Anisotropic two-photon Rabi model: which of two sectors lies lower

A doublet (σz = ±1, σ₊ = σ₋† = |↑⟩⟨↓|) couples to an untruncated oscillator a. In units of a's quantum,
H = a†a + 2.5σz + 0.25(a²σ₊ + a†²σ₋) + 0.4(a†²σ₊ + a²σ₋).
E₁ is the lowest energy among the states that H connects to |0,↓⟩ (no quanta), and E₂ the same for |1,↓⟩. Enclose E₂ − E₁.

Bounds are rounded outwards (lower ones down, upper ones up), and pivots are rounded down. Gaps come from the printed numbers.

First sector. a²σ₊ annihilates |0,↓⟩, and a†²σ₊ and a†²σ₋ alternately generate |0,↓⟩, |2,↑⟩, |4,↓⟩, |6,↑⟩, |8,↓⟩, …. In this chain d(n) = ⟨n|H|n⟩ and β(n) = ⟨n−1|H|n⟩², counting sites from 0.
|4j,↓⟩: d(2j) = 4j − 2.5, β(2j) = 0.0625(4j)(4j−1).
|4j+2,↑⟩: d(2j+1) = (4j+2) + 2.5 = 4j + 4.5, β(2j+1) = 0.16(4j+2)(4j+1).
Thus d = −2.5, 4.5, 1.5, 8.5, 5.5, 12.5, 9.5, 16.5, … and β = 0, 0.32, 0.75, 4.8, 3.5, 14.4, 8.25, 29.12, ….

Second sector. a²σ₊ annihilates |1,↓⟩, and a†²σ₊ and a†²σ₋ alternately generate |1,↓⟩, |3,↑⟩, |5,↓⟩, |7,↑⟩, |9,↓⟩, ….
|4j+1,↓⟩: d(2j) = (4j+1) − 2.5 = 4j − 1.5, β(2j) = 0.0625(4j+1)(4j).
|4j+3,↑⟩: d(2j+1) = (4j+3) + 2.5 = 4j + 5.5, β(2j+1) = 0.16(4j+3)(4j+2).
Thus d = −1.5, 5.5, 2.5, 9.5, 6.5, 13.5, 10.5, 17.5, … and β = 0, 0.96, 1.25, 6.72, 4.5, 17.6, 9.75, 33.6, ….

In the first sector, ψ = (50, −4, 1) has Σψ² = 2517 and Σdψ² = −6250 + 72 + 1.5 = −6176.5, and the links subtract 2(200√0.32 + 4√0.75) ≥ 233.2, so ⟨H⟩ ≤ (−6176.5 − 233.2)/2517 ≤ −2.546. For any weight q > 0, a link can lower the energy by at most qψ(n)² + (β/q)ψ(n−1)², by a completed square. So H ≥ diag R, with R(n) = d(n) − q(n) − β(n+1)/q(n+1) and q(0) = 0. In the second sector, q(2j) = 0.5(4j+1) and q(2j+1) = 0.8(4j+3) give, for n ≥ 1,
R(2j) = 4j − 1.5 − 0.5(4j+1) − 0.2(4j+2) = 1.2j − 2.4,
R(2j+1) = 4j + 5.5 − 0.8(4j+3) − 0.125(4j+4) = 0.3j + 2.6.
Beyond site 3, R(n) ≥ R(4) = 0 ≥ x = −1.643, so there the pivots of H − x, eliminated inwards by p(n) = d(n) − x − β(n+1)/p(n+1), are at least q(n). From q(4) = 4.5, rounding down:
p(3): 11.143 − 4.5/4.5 → 10.143
p(2): 4.143 − 6.72/10.143 → 3.48
p(1): 7.143 − 1.25/3.48 → 6.783
p(0): 0.143 − 0.96/6.783 → 0.001
All are positive, so E₂ ≥ −1.643 > −2.546 ≥ E₁.

Conversely, for E₂, ψ = (100, −14, 5, −1) has Σψ² = 10222 and Σdψ² = −15000 + 1078 + 62.5 + 9.5 = −13850, and the links subtract 2(1400√0.96 + 70√1.25 + 5√6.72) ≥ 2925, so ⟨H⟩ ≤ (−13850 − 2925)/10222 ≤ −1.641. For E₁, q(2j) = 0.625(4j) and q(2j+1) = 0.625(4j+2) give
R(2j) = 4j − 2.5 − 0.625(4j) − 0.256(4j+1) = 0.476j − 2.756,
R(2j+1) = 4j + 4.5 − 0.625(4j+2) − 0.1(4j+3) = 1.1j + 2.95.
Beyond site 3, R(n) ≥ R(4) = −1.804 ≥ x = −2.548, and from q(4) = 5:
p(3): 11.048 − 3.5/5 → 10.348
p(2): 4.048 − 4.8/10.348 → 3.584
p(1): 7.048 − 0.75/3.584 → 6.838
p(0): 0.048 − 0.32/6.838 → 0.001
Hence 0.903 ≤ E₂ − E₁ ≤ −1.641 + 2.548 = 0.907.

With more digits, and the two gaps' sum relative to the splitting of about 0.905:
last site kept | E₁ | E₂ | both gaps/splitting | decided | time
1 | [−2.5475, −2.5454] | [−1.6445, −1.6345] | 0.013 | yes | 8 ms
2 | [−2.54723, −2.54663] | [−1.6429, −1.6403] | 0.0035 | yes | 6 ms
3 | [−2.546801, −2.546789] | [−1.64155, −1.64142] | 1.6e-4 | yes | 8 ms
4 | [−2.5467994, −2.5467963] | [−1.641511, −1.641487] | 3.0e-5 | yes | 8 ms
So 0.905285 ≤ E₂ − E₁ ≤ 0.905313 from the last row, against 1 without the coupling. The last row's upper states have ⟨a†a⟩ ≈ 0.0153 and ⟨σz⟩ ≈ −0.986, against ⟨a†a⟩ ≈ 1.05 and ⟨σz⟩ ≈ −0.959 (uncertified).

With the couplings scaled by λ:
λ | E₂ − E₁
0.25 | [0.994, 0.995]
0.5 | [0.976, 0.977]
0.75 | [0.947, 0.948]
1 | [0.905, 0.906]
1.25 | [0.847, 0.848]
1.5 | [0.767, 0.768]